He⁺ in a slab of width 20, m = 2: a two-sided bound from Temple's inequality, and the terms that raise the lower bound

An electron moves at distance r from a nucleus of charge 2 fixed at the origin. A hard wall confines it to −5 ≤ z ≤ 15. E is the lowest level with angular momentum 2 about the z axis. In atomic units
  H = −∇²/2 + V, with V = −2/r.
The task is to bound E from both sides, without a basis set. Proved bounds are rounded outwards at each step, starting from unrounded values. The window and the final percentages come from the printed energies, and a number after “at most” is rounded up.

The configurations are |z| ≤ r with −5 ≤ z ≤ 15. The lowest state is unique and has no nodes beyond those that its symmetry forces, so it is χ times a function of r and z, where χ = (x + iy)². As ∇²χ = 0, ∇²(χf) = χΔf, where Δf = ∇²f + 2∇χ·∇f/χ. Then
  |∇r|² = 1, |∇z|² = 1, ∇r·∇z = z/r, Δr = 6/r, Δz = 0.

Let E₁ be the next level among states of this form, or the start of their continuum if there is none. On these states (H − E)(H − E₁) ≥ 0, as no level lies between. For a trial state with mean ⟨H⟩ < E₁ and variance σ² = ⟨H²⟩ − ⟨H⟩², that gives
  ⟨H⟩ − σ²/(E₁ − ⟨H⟩) ≤ E ≤ ⟨H⟩ (Temple's inequality).
E₁ may be replaced by a proved lower bound that is still above ⟨H⟩, but not by a variational estimate, which is too high. So first bound E₁ from below.

Share the kinetic energy between K = −κ∇²/2 − 2/r and L = −η²∇²/2, with κ + η² = 1.
Take K first, without the wall. This is hydrogen-like, with levels −2/(κn²), and among all states with this angular momentum about the axis there is one with n = 3 below those with n = 4. So its two lowest levels are at least K₀ = −2/(9κ) and K₁ = −1/(8κ).
Now take L. Motion along the walls is free, so the spectrum is continuous from its lowest point, and motion between them costs at least η²π²/800, where π² > 9.86. So its two lowest levels are at least L₀ = 0.01232η² and L₁ = 0.01232η².
By Weyl's inequality, E₁ is at least K₁ + L₀ and at least K₀ + L₁. Scan η from 0 to 0.95 in steps of 0.05. Some of the results, including the best, are:
  η | K₁ + L₀ | K₀ + L₁
  0 | −0.1250 | −0.2223
  0.3 | −0.1363 | −0.2431
  0.6 | −0.1909 | −0.3428
  0.9 | −0.6480 | −1.1597
The best is η = 0, which proves E₁ ≥ −0.1250.

Another way is to use 1/r ≤ 1/ρ, where ρ is the distance from the axis. The motions along and across the axis then separate. Across it, there is a two-dimensional hydrogen-like atom, with levels −2/n², and with this angular momentum the lowest two have n = 5/2 and 7/2, and are −8/25 and −8/49. Along it, the levels between the walls are at least j²π²/800, and as π² > 9.86, those with j = 1 and 2 are at least 0.01232 and 0.0493. Exciting one or the other gives at least −0.1510 or −0.2707, which proves E₁ ≥ −0.2707.

The better of these is E₁ ≥ −0.125. Now take ψ = χwP exp(−S), where w = 75 + 10z − z² vanishes on the wall. For any function g,
  H(χg exp(−S)) = χ(Wg + ∇S·∇g − Δg/2) exp(−S), with W = V + ΔS/2 − |∇S|²/2.
The variance is the mean square of Hψ/ψ − ⟨H⟩, the deviation of the local energy. Each round shows how much of it lies in a few regions, but chooses its term by scanning a fixed list of 19 terms for P and 3 for S, with S limited to three terms in all. A constant in a denominator is tried at two values, and the better is used. Terms are ranked by the lower bound that they give. The best term, one of the next four, the one with the lowest ⟨H⟩ and a few drawn at random are shortlisted and optimized more thoroughly, and the best of them is kept. A large variational calculation, which is no part of the proof, is done first to set the regions and the constants, to measure gains and to judge when to stop.
The tables below are only computed. Those of the shortlists use unrounded values, and leave out near-ties with the best. For each state that is kept, P is optimized again after S is rounded, and ⟨H⟩ and σ² are enclosed by quadrature with rigorous error bounds.

Start with S = 0.6r and P = 1.
Then ⟨H⟩ ≈ −0.20998 and σ² ≤ 0.00118. Temple's correction is at most 0.00118/0.0849 ≤ 0.0139, which proves −0.2239 ≤ E ≤ −0.2099.

Round 1. Of four regions, which may overlap, those with the most variance are:
  region | probability | share of σ² | mean deviation there
  r < 2.7 | 5% | 17% | −0.052
  r > 8 | 15% | 11% | 0.017
  z < −2.1 | 4% | 48% | −0.10
With all the parameters optimized again for each shortlisted term:
  term | its coefficient | ⟨H⟩ | σ² | lower bound
  r in P | no gain (meaning under about 1% of what is left to gain)
  r²z in P | 0.00054 | −0.20732 | 0.00134 | −0.2235
  z² in S | −0.013 | −0.20745 | 0.00114 | −0.2213
  r³ in P | 0.0016 | −0.19753 | 0.00173 | −0.2214
  rz² in P | 0.0021 | −0.20658 | 0.00119 | −0.2211
  1/(3 + r + z) in P | 5.5 | −0.21143 | 8.60×10⁻⁴ | −0.2214
  z in S | 0.10 | −0.21534 | 6.81×10⁻⁴ | −0.2229
Keep rz² in P, although z in S gives a lower ⟨H⟩. Rounded, S = 0.6r and P = 1 + 0.002rz².
Then ⟨H⟩ ≈ −0.20617 and σ² ≤ 0.00122. Temple's correction is at most 0.00122/0.0811 ≤ 0.0151, which proves −0.2213 ≤ E ≤ −0.2061.

Round 2. Of four regions, which may overlap, those with the most variance are:
  region | probability | share of σ² | mean deviation there
  r > 8 | 21% | 26% | 0.030
  z < −2.1 | 4% | 27% | −0.069
  z > 3.1 | 25% | 33% | 0.037
With all the parameters optimized again for each shortlisted term:
  term | its coefficient | ⟨H⟩ | σ² | lower bound
  1/(3 + r + z) in P | 3.1 | −0.208496 | 9.41×10⁻⁴ | −0.21977
  z in S | 0.099 | −0.216152 | 2.83×10⁻⁴ | −0.21926
  r²z in P | no gain
  r³ in P | 0.0012 | −0.196581 | 0.00165 | −0.21961
Keep z in S. Rounded, S = 0.65r + 0.1z and P = 1 + 0.003rz².
Then ⟨H⟩ ≈ −0.216029 and σ² ≤ 2.96×10⁻⁴. Temple's correction is at most 2.96×10⁻⁴/0.0910 ≤ 0.00326, which proves −0.21929 ≤ E ≤ −0.21602.

Round 3. Of four regions, which may overlap, those with the most variance are:
  region | probability | share of σ² | mean deviation there
  r > 8 | 11% | 30% | 0.018
  z < −2.1 | 8% | 63% | −0.007
  z > 3.1 | 11% | 20% | 0.018
With all the parameters optimized again for each shortlisted term:
  term | its coefficient | ⟨H⟩ | σ² | lower bound
  z in P | 0.038 | −0.216383 | 2.48×10⁻⁴ | −0.21910
  z² in S | −0.020 | −0.216812 | 1.44×10⁻⁴ | −0.21838
  r² in P | 0.0066 | −0.215046 | 3.57×10⁻⁴ | −0.21901
  z² in P | 0.016 | −0.216813 | 1.79×10⁻⁴ | −0.21877
  r in P | 0.095 | −0.216822 | 1.99×10⁻⁴ | −0.21899
  1/(2 + r − z) in P | 0.17 | −0.216106 | 2.83×10⁻⁴ | −0.21921
Keep z² in S, although r in P gives a lower ⟨H⟩. Rounded, S = 0.665r + 0.12z − 0.02z² and P = 1 − 0.0001rz².
Then ⟨H⟩ ≈ −0.216818 and σ² ≤ 1.45×10⁻⁴. Temple's correction is at most 1.45×10⁻⁴/0.0918 ≤ 0.00158, which proves −0.21840 ≤ E ≤ −0.21681.

Round 4. Of four regions, which may overlap, those with the most variance are:
  region | probability | share of σ² | mean deviation there
  r > 8 | 9% | 23% | 0.008
  z < −2.1 | 9% | 67% | 0.005
  z > 3.1 | 9% | 17% | 0.011
With all the parameters optimized again for each shortlisted term:
  term | its coefficient | ⟨H⟩ | σ² | lower bound
  z²/(10 + r) in P | no gain
  z²/r in P | no gain
  z⁴ in P | 0.000034 | −0.216854 | 1.38×10⁻⁴ | −0.21835
  z³/r in P | −0.0072 | −0.217042 | 7.03×10⁻⁵ | −0.21781
Keep z³/r in P. Rounded, S = 0.67r + 0.11z − 0.02z² and P = 1 − 0.0001rz² − 0.007z³/r.
Then ⟨H⟩ ≈ −0.2170381 and σ² ≤ 7.13×10⁻⁵. Temple's correction is at most 7.13×10⁻⁵/0.0920 ≤ 7.75×10⁻⁴, which proves −0.217814 ≤ E ≤ −0.217038.

Round 5. Of four regions, which may overlap, those with the most variance are:
  region | probability | share of σ² | mean deviation there
  r > 8 | 8% | 35% | 0.004
  z < −2.1 | 9% | 81% | 0.007
  z > 3.1 | 8% | 9% | 0.0010
With all the parameters optimized again for each shortlisted term:
  term | its coefficient | ⟨H⟩ | σ² | lower bound
  1/(10 + r − z) in P | −28 | −0.2170795 | 3.40×10⁻⁵ | −0.217449
  r²z in P | 0.00037 | −0.2169135 | 6.87×10⁻⁵ | −0.217661
  r³ in P | −0.00021 | −0.2168573 | 8.35×10⁻⁵ | −0.217766
  z in P | 0.15 | −0.2170902 | 2.55×10⁻⁵ | −0.217367
  z⁴ in P | 0.000096 | −0.2169874 | 5.55×10⁻⁵ | −0.217591
Keep z in P. Rounded, S = 0.668r + 0.26z − 0.029z² and P = 1 − 0.0002rz² − 0.013z³/r + 0.153z.
Then ⟨H⟩ ≈ −0.2170722 and σ² ≤ 2.76×10⁻⁵. Temple's correction is at most 2.76×10⁻⁵/0.0920 ≤ 3.00×10⁻⁴, which proves −0.217373 ≤ E ≤ −0.217072.

Round 6. Of four regions, which may overlap, those with the most variance are:
  region | probability | share of σ² | mean deviation there
  r > 8 | 9% | 43% | 0.005
  z < −2.1 | 8% | 29% | 0.0033
  z > 3.1 | 9% | 30% | 0.0035
With all the parameters optimized again for each shortlisted term:
  term | its coefficient | ⟨H⟩ | σ² | lower bound
  z² in P | 0.024 | −0.2171049 | 1.63×10⁻⁵ | −0.217282
  z⁴ in P | 0.000065 | −0.2171147 | 2.03×10⁻⁵ | −0.217335
  r³ in P | −0.000076 | −0.2171147 | 2.06×10⁻⁵ | −0.217339
  1/(10 + r + z) in P | 2.3 | −0.2170202 | 2.82×10⁻⁵ | −0.217326
  r in P | −0.021 | −0.2170698 | 2.16×10⁻⁵ | −0.217305
  z²/r in P | 0.0065 | −0.2170956 | 2.42×10⁻⁵ | −0.217358
Keep z² in P, although z⁴ in P gives a lower ⟨H⟩. Rounded, S = 0.67r + 0.33z − 0.02z² and P = 1 − 0.00103rz² − 0.003z³/r + 0.218z + 0.0243z².
Then ⟨H⟩ ≈ −0.2171009 and σ² ≤ 1.69×10⁻⁵. Temple's correction is at most 1.69×10⁻⁵/0.0921 ≤ 1.84×10⁻⁴, which proves −0.217285 ≤ E ≤ −0.217100.

Round 7. Of four regions, which may overlap, those with the most variance are:
  region | probability | share of σ² | mean deviation there
  r > 8 | 8% | 37% | 0.0004
  z < −2.1 | 9% | 39% | 0.0027
  z > 3.1 | 8% | 15% | −0.0046
With all the parameters optimized again for each shortlisted term:
  term | its coefficient | ⟨H⟩ | σ² | lower bound
  z³ in P | −0.00084 | −0.2170986 | 1.62×10⁻⁵ | −0.217274
  rz in P | 0.0029 | −0.2171435 | 8.90×10⁻⁶ | −0.217240
  r²z² in P | 0.000047 | −0.2171002 | 1.58×10⁻⁵ | −0.217272
  z/(10 + r) in P | −0.52 | −0.2171411 | 9.38×10⁻⁶ | −0.217243
  1/(10 + r) in P | 2.8 | −0.2171179 | 1.26×10⁻⁵ | −0.217255
  r in P | −0.013 | −0.2171444 | 9.12×10⁻⁶ | −0.217243
Keep rz in P, although r in P gives a lower ⟨H⟩. Rounded, S = 0.669r + 0.32z − 0.02z² and P = 1 − 0.0006rz² − 0.0032z³/r + 0.2z + 0.022z² + 0.0028rz.
Then ⟨H⟩ ≈ −0.2171403 and σ² ≤ 9.43×10⁻⁶. Temple's correction is at most 9.43×10⁻⁶/0.0921 ≤ 1.03×10⁻⁴, which proves −0.217244 ≤ E ≤ −0.217140.
Only seven rounds were planned, so stop here.

The window is 1.0×10⁻⁴ wide. The large variational calculation gives E ≈ −0.217157 and E₁ ≤ −0.1203 (computed). So 84% of the window lies below E, and a better bound on E₁ could cut Temple's correction by at most 5%.